The scattering length of the finite-range potential √r (1 − r²) in the s wave, bounded by its Born series

In the continuum in three dimensions, H = −∇² + g v(r) (ħ = 1, mass ½), with v(r) = √r (1 − r²) for r < 1 and v = 0 beyond. At zero energy and ℓ = 0 the radial function R approaches 1 − a/r. How tightly do N Born terms confine a at g = −6.3 and g = 200, and what changes with ℓ = 1?

Bounds are rounded outwards (lower ones down, upper ones up), as is the limit on the eigenvalues x, but coefficients in formulas go to the nearest. Percentages, except shares of μ, come from the printed numbers.

Expand R = Σ(−g)ⁿfₙ from the free solution f₀ = 1. Later orders are bounded and solve −fₙ₊₁″ − 2fₙ₊₁′/r = v fₙ with fₙ₊₁′(1) = −fₙ₊₁(1). Then a = m₀g − m₁g² + m₂g³ − …, with mₙ = fₙ₊₁(1).

v f₀ = √r − r^(5/2)
f₁ = 8/45 − 4r^(5/2)/35 + 4r^(9/2)/99
m₀ = 8/77 ≈ 0.1038961
v f₁ = 8√r/45 − 8r^(5/2)/45 − 4r³/35 + 536r⁵/3465 − 4r⁷/99
f₂ = 28768/1091475 − 32r^(5/2)/1575 + 32r^(9/2)/4455 + 2r⁵/525 − 67r⁷/24255 + 2r⁹/4455
m₁ = 17/1155 ≈ 0.01471861
m₂ ≈ 0.002119630, m₃ ≈ 0.0003057167, m₄ ≈ 0.00004410092, m₅ ≈ 6.361855×10⁻⁶, m₆ ≈ 9.177422×10⁻⁷

These are moments of a positive measure μ on the eigenvalues x of the Birman–Schwinger kernel K = √v (−∇²)⁻¹ √v, and a = ∫ g dμ/(1 + gx). Here Tr K = 8/45 ≈ 0.17778 and Tr K² = 512/24255 ≈ 0.021109, which exceeds each x², so 0 < x < 1/6.8. For g > −6.8, Jensen's inequality for dμ shows that (8g/77)/(1 + 17g/120) is below a for repulsion and above it for attraction. For x dμ it gives a ≤ 8g/77 − (17g²/1155)/(1 + 0.144010g). For (1 − 6.8x)dμ, whose mean is (m₁ − 6.8m₂)/(m₀ − 6.8m₁) ≈ 0.0800960, it gives a ≥ 0.00836620g/(1 + 0.0800960g) + 0.0955299g/(1 + 5g/34). With m₀m₂ − m₁² ≈ 3.5837×10⁻⁶, m₀m₃ − m₁m₂ ≈ 5.6475×10⁻⁷ and m₁m₃ − m₂² ≈ 6.8927×10⁻⁹, the two-point Gauss rule sharpens the first formula to (8g/77 + 0.00165402g²)/(1 + 0.157587g + 0.00192333g²). Decimals are shown rounded, while these formulas, the Born sums and the bounds use unrounded ones. The tables use such rules for N moments, fixing nodes at the ends of the range as needed (Radau, Lobatto), and gaps are relative to a as found by direct integration.

At g = −6.3 the sector has no bound state, since 6.3 < 6.8:
N | Born sum | lower | upper | gap
1 | −0.6545 | −8.91 | −0.65 | 117%
2 | −1.239 | −8.60 | −6.08 | 36%
3 | −1.769 | −8.30 | −6.953 | 19%
4 | −2.250 | −7.64 | −7.0491 | 8.4%
5 | −2.688 | −7.065 | −7.050355 | 0.21%
6 | −3.086 | −7.05082 | −7.05039006 | 0.0061%
Direct integration (uncertified) gives −7.05039033, so the four-term sum misses by 68% and the Gauss rule by 0.018%.

At g = 200 the series diverges, its radius being below m₀/m₁ ≈ 7.059:
N | Born sum | lower | upper | gap
1 | 20.78 | 0.683 | 20.8 | 2500%
2 | −568.0 | 0.708 | 1.421 | 88%
3 | 16390 | 0.726 | 1.025 | 37%
4 | −472800 | 0.794 | 0.995 | 25%
5 | 1.364×10⁷ | 0.795 | 0.8142 | 2.4%
6 | −3.935×10⁸ | 0.80523 | 0.8137 | 1.1%
7 | 1.135×10¹⁰ | 0.80527 | 0.80622 | 0.12%
Direct integration (uncertified) gives 0.80596, so the upper bound has 94% of the slack at N = 4. The hard sphere's a ≤ 1 beats the upper bound up to N = 3.

With ℓ = 1, R approaches r − a/r², R/r = Σ(−g)ⁿfₙ, f₀ = 1 and −fₙ₊₁″ − 4fₙ₊₁′/r = v fₙ with fₙ₊₁′(1) = −3fₙ₊₁(1):
v f₀ = √r − r^(5/2)
f₁ = 8/135 − 4r^(5/2)/55 + 4r^(9/2)/135
m₀ = 8/495 ≈ 0.01616162
v f₁ = 8√r/135 − 8r^(5/2)/135 − 4r³/55 + 152r⁵/1485 − 4r⁷/135
f₂ = 3424/1403325 − 32r^(5/2)/7425 + 32r^(9/2)/18225 + r⁵/550 − 76r⁷/51975 + r⁹/3645
m₁ = 23/44550 ≈ 0.0005162738
m₂ ≈ 0.00001789427, m₃ ≈ 6.307166×10⁻⁷
Now Tr K = 8/135 ≈ 0.059259 and Tr K² = 128/93555 ≈ 0.0013682, so 0 < x < 1/27. For g > −27, (24563g/6604236)/(1 + 82391g/5526675) + 0.0124423g/(1 + g/27) ≤ a ≤ 8g/495 − (23g²/44550)/(1 + 0.0346604g). At g = −6.3 that is −0.128104 ≤ a ≤ −0.128033, around the integrated −0.12806221, a gap of 0.055% instead of 19%. The Gauss rule (8g/495 + 0.000164846g²)/(1 + 0.0421443g + 0.000239068g²) gives a ≤ −0.12806190. Numerically, the largest x is 1/28.22 instead of 1/6.932, and its share of μ 88% instead of 98%.